Is there a bond in the 6hφu state of Li₂⁵⁺?

An electron in ℝ³ has H = −½Δ − 3/r_A − 3/r_B in atomic units, with A and B fixed R apart. In ξ = (r_A+r_B)/R and η = (r_B−r_A)/R, the level that becomes 6h in the united atom, 6hφu, has axial angular momentum m = 3, no node in ξ and 2 nodes in η. With its energy E(R), does W = E + 9/R have a well, or dip under its limit at infinite R?

Bounds are rounded outwards (lower ones down, upper ones up), with distances after "good to" rounded up. The percentage and the limit on t come from the printed numbers, and are rounded down.

At large R, 6hφu becomes the symmetric pair of n = 5 parabolic states with n₁ = 0, n₂ = 1, at −9/50. There W ≈ −9/50 + 6/R − 15/(2R²) + 75/R³ (uncertified), which repels at long range through the charges 3 and 2 of the fragments.

With E = −2p²/R², 2r_Ar_B(H−E) is the sum of X = −∂(ξ²−1)∂ + 9/(ξ²−1) + p²(ξ²−1) − 6Rξ on ξ > 1 and Y = −∂(1−η²)∂ + 9/(1−η²) + p²(1−η²) on |η| < 1. X's lowest eigenvalue α and Y's third β grow with p and cancel at the level, so 6hφu lies above a trial energy exactly when α + β > 0 there. On Laguerre and Legendre series, X and Y are diagonal plus a sum of squares. Dropping the squares beyond a cut gives exact floors under α and β, and zeroing the coefficients beyond it gives ceilings. At R = 22, cuts at N Laguerre and L Legendre terms of the right parity give:
N | L | W ≥ | W ≤ | above −9/50?
2 | 3 | 0.040 | 0.078 | yes
2 | 4 | 0.051 | 0.074 | yes
3 | 5 | 0.072 | 0.073 | yes

By the virial theorem the product RE falls as R grows, with slope −⟨−½Δ⟩. So a floor under E at R keeps W ≥ −9/50 inwards as far as (RE + 9)/(−9/50). From R = 150:
E(150) ≥ −0.201, so RW ≥ 150×(−0.201) + 9 = −21.15, good to 118.
E(118) ≥ −0.206, so RW ≥ 118×(−0.206) + 9 = −15.308, good to 86.
E(86) ≥ −0.216, so RW ≥ 86×(−0.216) + 9 = −9.576, good to 54.
E(54) ≥ −0.238, so RW ≥ 54×(−0.238) + 9 = −3.852, good to 22.
E(22) ≥ −0.337, so RW ≥ 22×(−0.337) + 9 = 1.586, which isn't negative.
These 5 steps (20 ms) prove W ≥ −9/50 for all R ≤ 150. They exclude neither a well above −9/50 nor one beyond 150. The 6/R alone would allow steps of 6/(9/50) ≈ 33.3; the first is 32, and the shortest but the last 32.

At R = 22, E ≤ −0.3365 lies at least 0.156 under −9/50, which is at least 38.1% of the repulsion 9/22. Multiplying both charges by t and dividing R by t multiplies E by t² and the repulsion by t³, so 6hφu would dip under its limit for t < 0.381.